One qubit and two modes with longitudinal and anisotropic coupling

With Pauli matrices X, Y, Z and untruncated oscillators a and b, in units of a's quantum,
H = 1.5Z + a†a + b†b + 0.6Z(a + a†) + [(0.4X + 0.2iY)b† + h.c.].
Bound the ground energy E from below, by sums of squares and by constraints on the ground state's moments.

Bounds are rounded outwards (lower ones down, upper ones up). Gaps and percentages come from the printed numbers, unless stated otherwise.

H is real and commutes with Z(−1)^(b†b). A Ritz state with up to 8 quanta gives E ≤ −1.92902599, which is S ≈ 0.429 below the uncoupled level at −1.500. Dropping the squares A†A with A = 0.6Z + a and A†A with A = 0.4X + 0.2iY + b leaves −0.56 + 1.66Z, so E ≥ −2.2200, a gap of 0.68 S.

Any other squares A†A may be dropped too, if what remains acts on the qubit alone. Letting A combine a, a†, b, b† and qubit operators of the same symmetry gives −1.9521, closing 92% of that gap. Further terms in A, the best pair first, with the runners-up in brackets:
iYb and iYb†: −1.9375, 97% closed (in their place, the pair with iYa would reach about −1.9375 and that with Xb −1.9382).
Za and Za†: −1.9307, 99% closed (in their place, the pair with Xb would reach about −1.9338 and that with Xa −1.9357).
Xb and Xb†: −1.929075, 99.98% closed (in their place, the pair with Xa would reach about −1.930651 and that with iYa −1.930651).

Pruned and rounded, such a certificate is H = R + Σ Qᵢⱼvᵢ†vⱼ, with Q positive semidefinite and given by its lower triangle:
v = (1, Z, a, a†, iYb, iYb†),
Q = [0.751; 0.75, 1.128; −0.014, 0.573, 0.993; 0.014, 0.027, 0, 0.007; −0.008, 0.162, 0.004, 0.073, 0.944; 0.192, 0.238, 0.073, 0.004, 0, 0.056].
v = (X, iY),
Q = [0.001; 0, 0.001].
Expanding reproduces H's terms with oscillators, here up to adjoints:
Za: 0.573 + 0.027 = 0.6
Xb: 0.162 + 0.238 = 0.4
iYb: −0.008 − 0.192 = −0.2
a†a: 0.993 + 0.007 = 1
b†b: 0.944 + 0.056 = 1
a: −0.014 + 0.014 = 0
iYab: −0.073 + 0.073 = 0
iYb†a: −0.004 + 0.004 = 0
What remains is R = −1.944, so E ≥ −1.944. This short version closes 95% of the first gap.

Allowing every A that is linear in the oscillators is the same as minimizing ⟨H⟩ over moments of degree 2 with all ⟨A†A⟩ ≥ 0, and gives −1.929075. An eigenstate also has ⟨[H, O]⟩ = 0, which that optimum violates. For example, with shares from unrounded bounds:
[H, Za] = −0.6 − Za + 0.4(Xab − Xb†a) − 0.8i(Yab + Yb†a) has the mean 4.1e-4. Imposed alone, it closes under 1% of what is left.
[H, Xb] = −0.4 + 0.2Z − Xb + 3iYb + 1.2i(Yab + Ya†b) − 0.4(Zb² − Zb†b) has the mean 3.3e-4. Imposed alone, it closes under 1% of what is left.
[H, iYb] = 0.2 − 0.4Z + 3Xb − iYb + 1.2(Xab + Xa†b) − 0.8(Zb² + Zb†b) has the mean 2.9e-4. Imposed alone, it closes under 1% of what is left.
A ground state has ⟨O†[H, O]⟩ ≥ 0 as well, since O cannot lower its energy. The cases that limit the fourth moments are
O = a²: ⟨1.2Za†²a + 2a†²a²⟩ ≤ 0.
O = ab: ⟨0.4Xa†b†a + 0.2iYa†b†a + 0.6Za†b†b + 2a†b†ab⟩ ≤ 0.
O = b²: ⟨0.8Xb†²b + 0.4iYb†²b + 2b†²b²⟩ ≤ 0.

In the table O runs over the products whose commutator fits the degree, and ⟨Oᵢ†[H, Oⱼ]⟩ is a positive matrix.
constraints | moments | lower bound | gap/S | time
degree 2: squares | 17 | −1.929075 | 1.1e-4 | 9 ms
and [H, O] | 17 | −1.929070 | 1.0e-4 | 10 ms
and O†[H, O] | 17 | −1.929070 | 1.0e-4 | 20 ms
degree 4: squares alone | 75 | −1.929075 | 1.1e-4 | 30 ms
and O†[H, O] for O = a², ab, b² | 75 | −1.9290276 | 3.8e-6 | 30 ms
and [H, O] | 75 | −1.9290272 | 2.8e-6 | 40 ms
and O†[H, O] | 75 | −1.92902600* | 2.3e-8 | 50 ms
*Proved, but the solver was too inaccurate to tell whether these constraints give more.
Squares of degree 4 alone gain nothing, as their quartic terms cannot cancel. The solver's residuals are bounded with the ground state's ‖aᵏψ‖ ≤ 0.6ᵏ and ‖bᵏψ‖ ≤ 0.6ᵏ, which follow from taking those powers for O. Maximizing ⟨H⟩ under the last row's constraints gives E ≤ −1.9290259 with no trial state.

With ⟨H⟩ held below the Ritz bound, the sixth row encloses these moments of the equal mixture of ground states:
moment | first row's optimum (uncertified) | proved
⟨Z⟩ | −0.973 | [−0.9727, −0.9726]
⟨Za⟩ | −0.573 | [−0.5732, −0.5731]
⟨Xb⟩ | −0.117 | [−0.1167, −0.1166]
⟨iYb⟩ | 0.111 | [0.1110, 0.1111]
⟨a²⟩ | 0.344 | [0.3438, 0.3439]
⟨a†a⟩ | 0.341 | [0.3411, 0.3412]
⟨b†b⟩ | 0.014 | [0.0142, 0.0143]